Casimir bounds for Cr₁₁ as an 11-site fragment of the face-centred cubic lattice

All 11 sites are Cr³⁺ (s = 3/2). H = Σ J Sᵢ·Sⱼ over 26 bonds (model values, cm⁻¹):
J = 10 on 1–2, 1–3, 1–5, 1–6, 2–4, 2–5, 2–7, 2–8, 2–10, 3–4, 3–6, 3–8, 3–9, 3–11, 4–10, 4–11
J = 6 on 1–8, 4–8, 5–7, 5–8, 6–8, 6–9, 7–10, 8–10, 8–11, 9–11
Bound E₀, the lowest of its 4,194,304 energies, by splitting H into solvable pieces.

Bounds are rounded outwards (lower ones down, upper ones up). Gaps, the slack and its shares come from the printed numbers.

If H is a sum of pieces, E₀ is at least the sum of their lowest eigenvalues. S(A) sums the spins on the sites A, so S(A)² = Σ s(s+1) + 2Σ Sᵢ·Sⱼ. Two such spins of sizes a and b, coupled to c (written a ⊗ b → c), have S(A)·S(B) = [c(c+1) − a(a+1) − b(b+1)]/2. Images are under the 4 symmetries generated by (2 3)(5 6)(7 9)(10 11) and (1 4)(5 10)(6 11).

Minimizing each bond, E₀ ≥ −16×10×(3/2)×(3/2 + 1) − 10×6×(3/2)×(3/2 + 1) = −825. That would need S₈·S(1…6,10,11) = −8×3.75 = −30, below its minimum −19.5.

A star is a site with some of its neighbours. A linear program shares the couplings among stars:
  7 S₂·S(1,4,5,7,8,10) ≥ −7×(3/2)×(9 + 1) = −105; likewise S₃·S(1,4,6,8,9,11)
  3 S₈·S(2,3,5,6,10,11) ≥ −3×(3/2)×(9 + 1) = −45
  3 S₁·S(2,5,6,8) ≥ −3×(3/2)×(6 + 1) = −31.5; likewise S₁·S(3,5,6,8), S₄·S(2,8,10,11) and S₄·S(3,8,10,11)
  3 S₅·S(1,2,7,8) ≥ −3×(3/2)×(6 + 1) = −31.5; likewise S₆·S(1,3,8,9), S₁₀·S(2,4,7,8) and S₁₁·S(3,4,8,9)
  3 S₇·S(2,5,10) ≥ −3×(3/2)×(9/2 + 1) = −24.75; likewise S₉·S(3,6,11)
  S₁·S(5,6) ≥ −(3/2)×(3 + 1) = −6; likewise S₄·S(10,11)
Pairs in several pieces get their full J: 7 + 3 = 10 on 1–2, 2–5, 2–7, 2–8; 3×3 + 1 = 10 on 1–5; 2×3 = 6 on 1–8, 5–7, 5–8 (and pairs equivalent by symmetry). So E₀ ≥ −2×105 − 45 − 4×31.5 − 4×31.5 − 2×24.75 − 2×6 = −568.5. No weights do better: ⟨Sᵢ·Sⱼ⟩ = −2.25 on 1–2, 1–8, 2–8; −3 on 1–5; −2.4375 on 2–5, 5–7; −3.375 on 2–7; −2.625 on 5–8 (and images) obeys all such inequalities at this energy. But it makes S(1,2,5,8)² = 15 + 2×(−3×2.25 − 3 − 2.4375 − 2.625) = −14.625, below its minimum 0.

Adding triangles and tetrahedra:
  5 S₁·S(2,3,5,6) ≥ −5×(3/2)×(6 + 1) = −52.5; likewise S₄·S(2,3,10,11)
  S₈·S(5,6,10,11) ≥ −(3/2)×(6 + 1) = −10.5
  2.5 S(1,2,5,8)² ≥ 0; likewise S(1,3,6,8)², S(2,4,8,10)² and S(3,4,8,11)²
  2.5 S(2,5,7)² ≥ 2.5×(1/2)×(3/2) = 1.875; likewise S(2,7,10)², S(3,6,9)² and S(3,9,11)²
  S₇·S(5,10) ≥ −(3/2)×(3 + 1) = −6; likewise S₉·S(6,11)
  −4 S₁·S₈ ≥ −4×(3/2)×(3/2) = −9; likewise S₄·S₈
Pairs in several pieces get their full J: 2×5 = 10 on 1–2, 1–5, 2–5, 2–7, 2–8; 2×5 − 4 = 6 on 1–8; 5 + 1 = 6 on 5–7, 5–8 (and pairs equivalent by symmetry). Subtract the squares' s(s+1) terms, 70×3.75 = 262.5. So E₀ ≥ −2×52.5 − 10.5 + 4×1.875 − 2×6 − 2×9 − 262.5 = −400.5. Bicliques such as S(1,8)·S(2,3,5,6) gain nothing.

S(A)², S(B)² and S(A)·S(B) commute, so mixed pieces are solvable too, bonded or not:
  6 S₁·S(2,3,5,6,8) + (33/40) S(2,3,5,6,8)² is least at 3/2 ⊗ 9/2 → 3: 6×(−33/4) + (33/40)×(99/4) = −4653/160 [2 images]
  4 S(2,5)·S(1,7,8) + (15/4) S(2,5)² is least at 2 ⊗ 9/2 → 5/2: 4×(−11) + (15/4)×6 = −43/2 [4 images]
  2 S₇·S(2,5,10) + (17/40) S(2,5,10)² is least at 3/2 ⊗ 7/2 → 2: 2×(−27/4) + (17/40)×(63/4) = −1089/160 [2 images]
  −(33/10) S₂·S₃ ≥ −(33/10)×(3/2)×(3/2) = −297/40
  −(33/20) S₂·S₆ ≥ −(33/20)×(3/2)×(3/2) = −297/80; likewise S₂·S₁₁, S₃·S₅ and S₃·S₁₀
  −(13/10) S₂·S₈ ≥ −(13/10)×(3/2)×(3/2) = −117/40; likewise S₃·S₈
  −(33/20) S₅·S₆ ≥ −(33/20)×(3/2)×(3/2) = −297/80; likewise S₁₀·S₁₁
  (7/20) S₅·S₈ ≥ −(7/20)×(3/2)×(3/2 + 1) = −21/16; likewise S₆·S₈, S₈·S₁₀ and S₈·S₁₁
  −(17/20) S₅·S₁₀ ≥ −(17/20)×(3/2)×(3/2) = −153/80; likewise S₆·S₁₁
Pairs in several pieces get their full J: 6 + 4 = 10 on 1–2, 1–5; 2×33/20 − 33/10 = 0 on 2–3; 15/2 + 33/20 + 17/20 = 10 on 2–5; 33/20 − 33/20 = 0 on 2–6, 5–6; 2×4 + 2 = 10 on 2–7; 2×4 + 2×33/20 − 13/10 = 10 on 2–8; 4 + 2 = 6 on 5–7; 4 + 33/20 + 7/20 = 6 on 5–8; 17/20 − 17/20 = 0 on 5–10 (and pairs equivalent by symmetry). Subtract the squares' s(s+1) terms, (204/5)×(15/4) = 153. So E₀ ≥ −2×4653/160 − 4×43/2 − 2×1089/160 − 297/40 − 4×297/80 − 2×117/40 − 2×297/80 − 4×21/16 − 2×153/80 − 153 = −1777/5.

Any state's mean energy bounds E₀ from above. A collinear state with 2, 3, 5, 6, 10, 11 down frustrates 1–8, 2–5, 2–10, 3–6, 3–11, 4–8 and gives −12×22.5 − 8×13.5 + 2×13.5 + 4×22.5 = −261. In a coupled state Sᵢ acts as gᵢS(A) (projection theorem), with g = 1 at first. Joining A to B adds the energy K times the product S(A)·S(B), where K = Σ J gᵢgⱼ over the bonds between them:
  Align S(1,8,9) to 9/2: g = 1/3, inner bonds 6×2.25 = 13.5.
  Align S(2,3,10,11) to 6: g = 1/4, inner bonds 2×10×2.25 = 45.
  S(2,3,10,11) with S₄, 6 ⊗ 3/2 → 9/2: product (24.75 − 42 − 3.75)/2 = −10.5, K = 4×10×(1/4) = 10, energy −105; g scales by (42 − 10.5)/24.75 = 14/11 and −3/11.
  S(2,3,4,10,11) with S₅, 9/2 ⊗ 3/2 → 6: product (42 − 24.75 − 3.75)/2 = 6.75, K = 10×(7/22) = 35/11, energy 945/44; g scales by (24.75 + 6.75)/42 = 3/4 and 1/4.
  S(2,3,4,5,10,11) with S₇, 6 ⊗ 3/2 → 9/2: product (24.75 − 42 − 3.75)/2 = −10.5, K = 10×(21/88) + 6×(1/4) + 6×(21/88) = 117/22, energy −2457/44; g scales by (42 − 10.5)/24.75 = 14/11 and −3/11.
  S(2,3,4,5,7,10,11) with S₆, 9/2 ⊗ 3/2 → 6: product (42 − 24.75 − 3.75)/2 = 6.75, K = 10×(147/484) = 735/242, energy 19845/968; g scales by (24.75 + 6.75)/42 = 3/4 and 1/4.
  S(1,8,9) with S(2…7,10,11), 9/2 ⊗ 6 → 3/2: product (3.75 − 24.75 − 42)/2 = −31.5, K = 260/33, energy −2730/11.
So E₀ ≤ 13.5 + 45 − 105 + 945/44 − 2457/44 + 19845/968 − 2730/11 < −308.54, with S = 3/2.

method | certified E₀ | relative gap to −318.78
26 bonds | ≥ −825.00 | 159%
+ 465 stars | ≥ −568.50 | 78%
+ 24 triangles and tetrahedra | ≥ −400.50 | 26%
+ 71 bicliques | ≥ −400.50 | 26%
23 pieces as above | ≥ −355.40 | 11%
best mixed pieces found on pairs, ≤ 6 connected sites, stars or bicliques (0.2 s) | ≥ −336.69 | 5.6%
SDP, ⟨O†O⟩ ≥ 0 for O linear in the spins (20 moments, <0.1 s) | ≥ −435.01 | 36%
SDP, O quadratic (456 moments, 0.5 s) | ≥ −320.88 | 0.66%
collinear | ≤ −261.00 | 18%
coupled | ≤ −308.54 | 3.2%
matrix-product state (80 multiplets kept, S = 3/2, 3 s) | ≤ −318.78 | 0

Uncertified ⟨Sᵢ·Sⱼ⟩, averaged over images, in the matrix-product state (coupled state in brackets): −2.46 (−2.51) on 1–2, −2.63 (−2.60) on 1–5, 2.16 (2.15) on 1–8, 2.04 (2.17) on 2–5, −2.75 (−2.45) on 2–7, −2.51 (−2.39) on 2–8, −2.54 (−2.54) on 5–7, −2.35 (−2.48) on 5–8. The last split's slack, −318.78 + 355.4 = 36.62, divides among its pieces by how far their means in that state (from unrounded correlations) exceed their minima:
piece | mean | minimum | share with images
4 S(2,5)·S(1,7,8) + 3.75 S(2,5)² | −17.55 | −21.5 | 43%
−1.3 S₂·S₈ | 3.3 | −2.925 | 34%
2 S₇·S(2,5,10) + 0.425 S(2,5,10)² | −5.65 | −1089/160 | 6%
0.35 S₅·S₈ | −0.82 | −1.3125 | 5%
−1.65 S₂·S₆ | −3.24 | −3.7125 | 5%
6 S₁·S(2,3,5,6,8) + 0.825 S(2,3,5,6,8)² | −28.41 | −4653/160 | 4%
−3.3 S₂·S₃ | −7.01 | −7.425 | 1%
−0.85 S₅·S₁₀ | −1.76 | −1.9125 | 1%
−1.65 S₅·S₆ | −3.61 | −3.7125 | 1%